Order of two Bloch levels at S in an orthorhombic lattice with space group Pccm

A particle in the infinite continuum has H = −∇² + V, with

V = 0.5 C₁ − 0.4 C₂ + 0.3 C₃
C₁ = cos x
C₂ = cos x cos y
C₃ = sin x sin 2y cos z

The coordinates are the phases bᵢ·r of the cell's reciprocal basis, so ∇² = ∂x² + 0.75∂y² + 1.25∂z², with energies in units of ħ²b₁²/2m. Reciprocal vectors G = (h, j, l) have integer entries, and |G|² = h² + 0.75j² + 1.25l².

At Bloch vector k = (1/2, 1/2, 0), sector A is even under (x, y, z) → (−x, y, z + π), (x, y, −z) and (x, −y, −z + π). Sector B is even under (−x, y, z + π) and (x, y, −z), and odd under (x, −y, z + π). Bound their lowest levels, E_A and E_B, and Δ = E_B − E_A.

Bounds are rounded outwards (lower ones down, upper ones up), and each term in a sum's upper bound is rounded up. Percentages, and bounds on Δ for this V, come from the printed numbers.

Term by term V ≥ −(0.5×1 + 0.4×1 + 0.3×1) = −1.2, and subdividing the cell proves V ≥ v = −0.901.

Sector A has symmetrized waves of kinetic energy 0.4375, 1.6875, 1.9375, …, of which eight are needed.

function | kinetic energy t | mean square
f₁ = cos(x/2) cos(y/2) | 0.4375 | 1/4
f₂ = cos(x/2) cos(3y/2) | 1.9375 | 1/4
f₃ = cos(3x/2) cos(y/2) | 2.4375 | 1/4
f₄ = sin(x/2) sin(3y/2) cos z | 3.1875 | 1/8
f₅ = cos(3x/2) cos(3y/2) | 3.9375 | 1/4
f₆ = sin(3x/2) sin(3y/2) cos z | 5.1875 | 1/8
f₇ = sin(x/2) sin(5y/2) cos z | 6.1875 | 1/8
f₈ = sin(3x/2) sin(5y/2) cos z | 8.1875 | 1/8

C₁f₁ = (1/2) f₁ + (1/2) f₃
C₂f₁ = (1/4) f₁ + (1/4) f₂ + (1/4) f₃ + (1/4) f₅
C₃f₁ = (1/4) f₄ + (1/4) f₆ + (1/4) f₇ + (1/4) f₈
Vf₁ = 0.15 f₁ − 0.1 f₂ + 0.15 f₃ + 0.075 f₄ − 0.1 f₅ + 0.075 f₆ + 0.075 f₇ + 0.075 f₈

So f₁ has energy θ = 0.4375 + 0.15 = 0.5875, and squared couplings (after normalization) w₂ = 0.1² = 0.01, w₃ = 0.15² = 0.0225, w₄ = 0.075²/2 = 0.0028125, w₅ = 0.1² = 0.01, w₆ = 0.075²/2 = 0.0028125, w₇ = 0.075²/2 = 0.0028125 and w₈ = 0.075²/2 = 0.0028125. W = V − v is nonnegative with mean 1.051 in f₁, so Cauchy–Schwarz gives W ≥ |Wf₁⟩⟨Wf₁|/⟨f₁, Wf₁⟩ (Aronszajn). This rank-one term lifts the lowest level of −∇² + v from −0.4635 to at least E, for any E between that and the next level, 0.7865, at which Σ w/(t + v − E) ≤ 1.051²/(E + 0.4635) − 1.051. At E = 0.539 the left side is 0.01/0.4975 + 0.0225/0.9975 + 0.0028125/1.7475 + 0.01/2.4975 + 0.0028125/3.7475 + 0.0028125/4.7475 + 0.0028125/6.7475 ≤ 0.0202 + 0.0226 + 0.0017 + 0.0041 + 0.0008 + 0.0006 + 0.0005 = 0.0505 and the right is at least 0.0508, so E_A ≥ 0.539. V averages 0 in f₃, so f₁ + u f₃ has energy (0.5875 + 0.3 u + 2.4375 u²)/(1 + u²), and u = −0.081 gives E_A ≤ 0.576.

Sector B starts at t = 0.4375, 1.6875, 1.9375, …, of which eight are needed.

function | t | mean square
g₁ = cos(x/2) sin(y/2) | 0.4375 | 1/4
g₂ = cos(x/2) sin(3y/2) | 1.9375 | 1/4
g₃ = cos(3x/2) sin(y/2) | 2.4375 | 1/4
g₄ = sin(x/2) cos(3y/2) cos z | 3.1875 | 1/8
g₅ = cos(3x/2) sin(3y/2) | 3.9375 | 1/4
g₆ = sin(3x/2) cos(3y/2) cos z | 5.1875 | 1/8
g₇ = sin(x/2) cos(5y/2) cos z | 6.1875 | 1/8
g₈ = sin(3x/2) cos(5y/2) cos z | 8.1875 | 1/8

C₁g₁ = (1/2) g₁ + (1/2) g₃
C₂g₁ = −(1/4) g₁ + (1/4) g₂ − (1/4) g₃ + (1/4) g₅
C₃g₁ = (1/4) g₄ + (1/4) g₆ − (1/4) g₇ − (1/4) g₈
Vg₁ = 0.35 g₁ − 0.1 g₂ + 0.35 g₃ + 0.075 g₄ − 0.1 g₅ + 0.075 g₆ − 0.075 g₇ − 0.075 g₈

Here θ = 0.4375 + 0.35 = 0.7875, and w₂ = 0.1² = 0.01, w₃ = 0.35² = 0.1225, w₄ = 0.075²/2 = 0.0028125, w₅ = 0.1² = 0.01, w₆ = 0.075²/2 = 0.0028125, w₇ = 0.075²/2 = 0.0028125 and w₈ = 0.075²/2 = 0.0028125. Now W has mean 1.251, and E = 0.63 lies between −0.4635 and 0.7865. The sum is 0.01/0.4065 + 0.1225/0.9065 + 0.0028125/1.6565 + 0.01/2.4065 + 0.0028125/3.6565 + 0.0028125/4.6565 + 0.0028125/6.6565 ≤ 0.025 + 0.136 + 0.002 + 0.005 + 0.001 + 0.001 + 0.001 = 0.171, against 1.251²/1.0935 − 1.251 ≥ 0.18, so E_B ≥ 0.63. V averages 0 in g₃, so g₁ + u g₃ has energy (0.7875 + 0.7 u + 2.4375 u²)/(1 + u²), and u = −0.2 gives E_B ≤ 0.72.

So far 0.054 ≤ Δ ≤ 0.181, which already puts A lower. Now let P project on a sector's n functions of least kinetic energy, listed above or not. Ritz's upper bound ignores the rest. Schur's lower bound keeps the couplings to them, but lowers V to −0.901 among them. Aronszajn's lowers W = V + 0.901 ≥ 0 to WP(PWP)⁻¹PW, and also bounds the second level, which Temple's inequality needs.

sector | n | Ritz (upper) | Schur | Aronszajn | Temple | (upper − best lower)/splitting | time
A | 1 | 0.588 | 0.537 | 0.539 | 0.317 | 35% | 5 ms
A | 3 | 0.582 | 0.553 | 0.554 | 0.523 | 20% | 5 ms
A | 7 | 0.5667 | 0.5648 | 0.5648 | 0.5541 | 1.4% | 5 ms
A | 16 | 0.56555 | 0.56509 | 0.56510 | 0.56124 | 0.32% | 6 ms
A | 36 | 0.56514420 | 0.56514360 | 0.56514360 | 0.56513165 | 0.00043% | 9 ms
B | 1 | 0.79 | 0.62 | 0.63 | no bound | 114% | 4 ms
B | 3 | 0.79 | 0.64 | 0.65 | 0.59 | 99.7% | 5 ms
B | 7 | 0.7082 | 0.7050 | 0.7051 | 0.6896 | 2.2% | 5 ms
B | 16 | 0.70604 | 0.70556 | 0.70557 | 0.70213 | 0.33% | 6 ms
B | 36 | 0.70561628 | 0.70561542 | 0.70561543 | 0.70560053 | 0.00061% | 9 ms

Hence 0.14047123 ≤ Δ ≤ 0.14047268, and A is lower. Among all the levels at this k (uncertified), E_A is band 3 and E_B is band 4.

First-order perturbation theory gives Δ = 0.2. Second order gives 0.5875 − 0.01/1.5 − 0.0225/2 − 0.0028125/2.75 − 0.01/3.5 − 0.0028125/4.75 − 0.0028125/5.75 − 0.0028125/7.75 ≈ 0.56426 for A, which is provably too low, by about 0.63% of |Δ|. For B it gives 0.7875 − 0.01/1.5 − 0.1225/2 − 0.0028125/2.75 − 0.01/3.5 − 0.0028125/4.75 − 0.0028125/5.75 − 0.0028125/7.75 ≈ 0.71426, which is provably too high, by about 6.2% of |Δ|.

With λV in place of V, the two unrounded second-order sums predict Δ ≈ 0.2 λ − 0.05 λ².

λ | predicted | certified Δ
−1 | −0.250 | [−0.241, −0.240]
0.25 | 0.0469 | [0.0467, 0.0468]
0.5 | 0.0875 | [0.0862, 0.0863]
1 | 0.150 | [0.140, 0.141]
2 | 0.200 | [0.134, 0.135]
4 | 0 | [0.822, 0.823]